Temple and Schur bounds for Cu₂Cr₂Ni as a 5-site fragment of the square lattice

Sites 1, 5 are Cu²⁺ (s = 1/2); site 2 is Ni²⁺ (s = 1); sites 3, 4 are Cr³⁺ (s = 3/2). H = Σ J Sᵢ·Sⱼ over 5 bonds (model values, cm⁻¹):
J = 50 on 2–5
J = 30 on 1–2
J = 16 on 2–3
J = 10 on 1–4, 4–5
Bound E(S), the lowest energy of total spin S, and find the ground state's spin.

Bounds are rounded outwards (lower ones down, upper ones up), and the squared elements w and the terms of Schur's sum are rounded up. Errors and differences come from the printed numbers.

With S(…) summing spins, H is H₀ = 10 S₁·S₄ + 50 S₂·S₅ + 16 S(2,5)·S₃ plus V = 30 S₁·S₂ − 16 S₃·S₅ + 10 S₄·S₅. If S(1,4), S(2,5) and S(2,3,5) have spins a, b and c, H₀ has Kambe's levels ε = 5 a(a+1) + 17 b(b+1) + 8 c(c+1) − 121.25. Piece by piece,
  30 S₁·S₂ ≥ −30×(1/2)×(1 + 1) = −30
  −16 S₃·S₅ ≥ −16×(3/2)×(1/2) = −12
  10 S₄·S₅ ≥ −10×(1/2)×(3/2 + 1) = −12.5
So V ≥ −30 − 12 − 12.5 = −54.5.

By Weyl, a sector's nth level is at least its nth ε − 54.5; ρ is this bound for n = 2. Its first Kambe state has ⟨H⟩ = η ≥ E, where each bond of V adds J × projection factors × the dot product of the groups it joins. V's squared elements w to other states follow from 6j symbols, and only nonzero ones are listed. Temple gives E ≥ η − Σw/(ρ − η) if η < ρ. The Schur complement gives E ≥ L if L < ρ and Σ w/(ε − 54.5 − L) ≤ η − L.

S = 0, 4 multiplets: (a, b, c) = (1, 1/2, 1) at ε = −82.5, (1, 3/2, 1) at −31.5, (2, 1/2, 2) at −30.5, (2, 3/2, 2) at 20.5.
  η = −82.5 + 30×(−1/4)×(−1/3)×(−2) − 16×(−1/3)×(−5/4) + 10×(5/4)×(1/12)×(−2) = −96.25, and ρ = −86.
  To (1, 3/2, 1) at −31.5: w = (30 + 4×16 + 5×10)²×5/144 = 720
  To (2, 1/2, 2) at −30.5: w = (4×30 + 10)²×5/192 < 440.2
  To (2, 3/2, 2) at 20.5: w = (30 + 10)²×5/48 < 166.7
  Temple: E ≥ −96.25 − 1326.9/10.25 ≥ −225.8, worse than Weyl's −137.
  Schur: L = −126.5 works, as 720/40.5 + 440.2/41.5 + 166.7/92.5 ≤ 17.78 + 10.61 + 1.81 = 30.2 ≤ 30.25.

S = 1, 10 multiplets: (a, b, c) = (1, 1/2, 1) at ε = −82.5, (2, 1/2, 1) at −62.5, (1, 1/2, 2) at −50.5, (1, 3/2, 0) at −47.5, …
  η = −82.5 + 30×(−1/4)×(−1/3)×(−1) − 16×(−1/3)×(−5/4) + 10×(5/4)×(1/12)×(−1) = −2225/24, between −92.71 and −92.7, and ρ = −117.
  To (2, 1/2, 1) at −62.5: w = (4×30 + 10)²×5/2304 < 36.68
  To (1, 1/2, 2) at −50.5: w = (4×30 + 5×10)²×5/2304 < 62.72
  To (1, 3/2, 0) at −47.5: w = (30 + 5×10)²×1/72 < 88.89
  To (1, 3/2, 1) at −31.5: w = (30 + 8×16 + 5×10)²×5/576 < 375.6
  To (2, 1/2, 2) at −30.5: w = (4×30 + 10)²×5/256 < 330.1
  To (2, 3/2, 1) at −11.5: w = (30 + 10)²×25/576 < 69.45
  To (1, 3/2, 2) at 0.5: w = (30 + 5×10)²×5/576 < 55.56
  To (2, 3/2, 2) at 20.5: w = (30 + 10)²×5/64 = 125
  Temple fails, as η ≥ ρ.
  Schur: L = −125.3 works, as 36.68/8.3 + 62.72/20.3 + 88.89/23.3 + 375.6/39.3 + 330.1/40.3 + 69.45/59.3 + 55.56/71.3 + 125/91.3 ≤ 4.42 + 3.09 + 3.82 + 9.56 + 8.2 + 1.18 + 0.78 + 1.37 = 32.42 ≤ 32.59.

S = 2, 11 multiplets: (a, b, c) = (1, 1/2, 1) at ε = −82.5, (2, 1/2, 1) at −62.5, (1, 1/2, 2) at −50.5, (1, 3/2, 1) at −31.5, …
  η = −82.5 + 30×(−1/4)×(−1/3) − 16×(−1/3)×(−5/4) + 10×(5/4)×(1/12) = −85.625, and ρ = −117.
  To (2, 1/2, 1) at −62.5: w = (4×30 + 10)²×1/256 < 66.02
  To (1, 1/2, 2) at −50.5: w = (4×30 + 5×10)²×1/256 < 112.9
  To (1, 3/2, 1) at −31.5: w = (30 − 8×16 + 5×10)²×5/576 = 20
  To (2, 1/2, 2) at −30.5: w = (4×30 + 10)²×7/768 < 154.1
  To (2, 3/2, 0) at −27.5: w = (30 + 10)²×1/24 < 66.67
  To (2, 3/2, 1) at −11.5: w = (30 + 10)²×5/64 = 125
  To (1, 3/2, 2) at 0.5: w = (30 + 5×10)²×1/64 = 100
  To (2, 3/2, 2) at 20.5: w = (30 + 10)²×7/192 < 58.34
  Temple fails, as η ≥ ρ.
  Schur: L = −120.9 works, as 66.02/3.9 + 112.9/15.9 + 20/34.9 + 154.1/35.9 + 66.67/38.9 + 125/54.9 + 100/66.9 + 58.34/86.9 ≤ 16.93 + 7.11 + 0.58 + 4.3 + 1.72 + 2.28 + 1.5 + 0.68 = 35.1 ≤ 35.275.

S = 3, 8 multiplets: (a, b, c) = (2, 1/2, 1) at ε = −62.5, (1, 1/2, 2) at −50.5, (2, 1/2, 2) at −30.5, (2, 3/2, 1) at −11.5, …
  η = −62.5 + 30×(1/4)×(−1/3)×2 − 16×(−1/3)×(−5/4) + 10×(3/4)×(1/12)×2 = −875/12, between −72.92 and −72.91, and ρ = −105.
  To (1, 1/2, 2) at −50.5: w = (4×30 + 10)²×1/64 < 264.1
  To (2, 1/2, 2) at −30.5: w = (4×30 − 3×10)²×1/96 = 84.375
  To (2, 3/2, 1) at −11.5: w = (30 + 4×16 − 3×10)²×5/144 < 142.3
  To (1, 3/2, 2) at 0.5: w = (30 + 10)²×1/16 = 100
  Temple fails, as η ≥ ρ.
  Schur: L = −113.2 works, as 264.1/8.2 + 84.375/28.2 + 142.3/47.2 + 100/59.2 ≤ 32.21 + 3 + 3.02 + 1.69 = 39.92 ≤ 40.28.

Diagonalization certifies −112.70 ≤ E(0) ≤ −112.69. Errors from that upper end, relative to η − E ≈ −96.25 + 112.69 = 16.44, with Schur and Ritz keeping the lowest Kambe states exactly:
  Weyl: ≥ −137 (148%)
  Temple: ≥ −225.8 (688%)
  1 state: ≥ −126.5 (84%), ≤ −96.25 (100%)
  2 states: ≥ −118.1 (33%), ≤ −104.3 (51%)
  3 states: ≥ −114.3 (9.8%), ≤ −109.2 (21%)
Second-order perturbation theory, −96.25 − 720/51 − 440.2/52 − 166.7/103 ≈ −120.5, is too low by 48% of η − E.

For other spins Weyl gives E(4) ≥ −85 from (2, 1/2, 2), E(5) ≥ 14 from (2, 3/2, 3). That leaves S = 0, 1, 2 and 3 open. With every sector diagonalized, E(0) ≤ −112.69 and any other spin has E ≥ −109.9, so 0 is lowest, by at least 2.79 cm⁻¹.